Extinction rate of a population with one-way infection and pair reproduction

Each site of an infinite chain is empty (0) or holds a particle (1). Strings of adjacent sites change as follows:
1 → 0 at rate 1
10 → 11 at rate 0.5
110 → 111 and 011 → 111 at rate 0.25 each
Bound the gap α above the empty state: the supremum of the rates at which the mean particle number decays exponentially from every finite start.

Bounds are rounded outwards (lower ones down, upper ones up). Percentages come from the printed bounds.

Let [w] count the occurrences of a pattern w, with * for any site, and let a prime denote the expected rate of change. Empty sites can be eliminated, as in [10] = [1] − [11]. Then
[1]′ = −0.5[1] − 0.5[111]
[11]′ = 0.5[1] − 2[11] + 0.5[1*1] − [111] + 0.25[1*11] + 0.25[11*1] − 0.5[1111]
[1*1]′ = [11] − 2[1*1] − [111] + 0.5[1**1] − 0.5[11*1] + 0.25[1**11] − 0.25[1*111] + 0.25[11**1] − 0.25[111*1]
[111]′ = [11] + 0.5[1*1] − 4.5[111] + 0.75[1*11] + 0.25[11*1] − [1111] + 0.5[11*11] − 0.5[11111]

Lower bounds. These equations need not close. It is enough to find a combination F, at least a multiple of the particle number, with F′ ≤ −γF in every finite configuration; then α ≥ γ.
- F = [1] has F′ = −0.5[1] − 0.5[111]. On the configurations 1, 11, 101, 111, 1001, 1011, 1101, 1111, −F′/F is 0.50, 0.50, 0.50, 0.67, 0.50, 0.50, 0.50, 0.75. In general −F′ − 0.5F = 0.5[111] ≥ 0, so α ≥ 0.5.
- F = 50[1] − 5[11] − 3[1*1] − 4[111] = 38[1] + 9[01] + 3[001] + 7[011] has F′ = −27.5[1] + 3[11] + 1.5[1*1] + [111] − 1.5[1**1] − 4.25[1*11] − 0.75[11*1] + 6.5[1111] − 0.75[1**11] + 0.75[1*111] − 0.75[11**1] − 2[11*11] + 0.75[111*1] + 2[11111]. On the configurations 1, 11, 101, 111, 1001, 1011, 1101, 1111, −F′/F is 0.55, 0.55, 0.55, 0.56, 0.57, 0.59, 0.57, 0.56. In general −F′ − 0.54F = 0.35[1] + 0.27[101] + 1.13[111] + 1.65[1001] + 5.75[1011] + 2.1[1101] + 0.15[01000] + 0.75[10011] + 0.6[11001] + 3.5[11011] ≥ 0, so α ≥ 0.54.

Upper bounds. Ending the process once its particles span more than 3 sites only speeds the decay. The shapes 1, 11, 101, 111 then have the generator G = [[−1.5,0.5,0,0], [2,−3,0,1], [2,0,−3,0.5], [0,2,1,−4]]. The vector f = (30, 44, 35, 38) has −Gf = (23, 34, 26, 29) ≤ 0.773f, so α ≤ 0.773. Widths 2, 4, 6, 9, 12 with f optimized give 1.00, 0.657, 0.578, 0.5574, 0.55532 (the last in 4 s).

An F with F′ ≥ −γF likewise gives α ≤ γ. Linear programs over the patterns up to each length, verified in integers, give:
length | α ≥ | α ≤ | seconds
1 | 0.500 | 1.00 | 0.2
2 | 0.500 | 0.720 | 0.2
3 | 0.5513 | 0.615 | 0.2
4 | 0.55435 | 0.580 | 0.2
5 | 0.55496 | 0.566 | 0.3
6 | 0.55507 | 0.5598 | 0.6
8 | 0.55509 | 0.55602 | 13

So 0.55509 ≤ α ≤ 0.55532, a width of 0.041% of the upper bound. Counts of single sites reach 90% of the upper bound.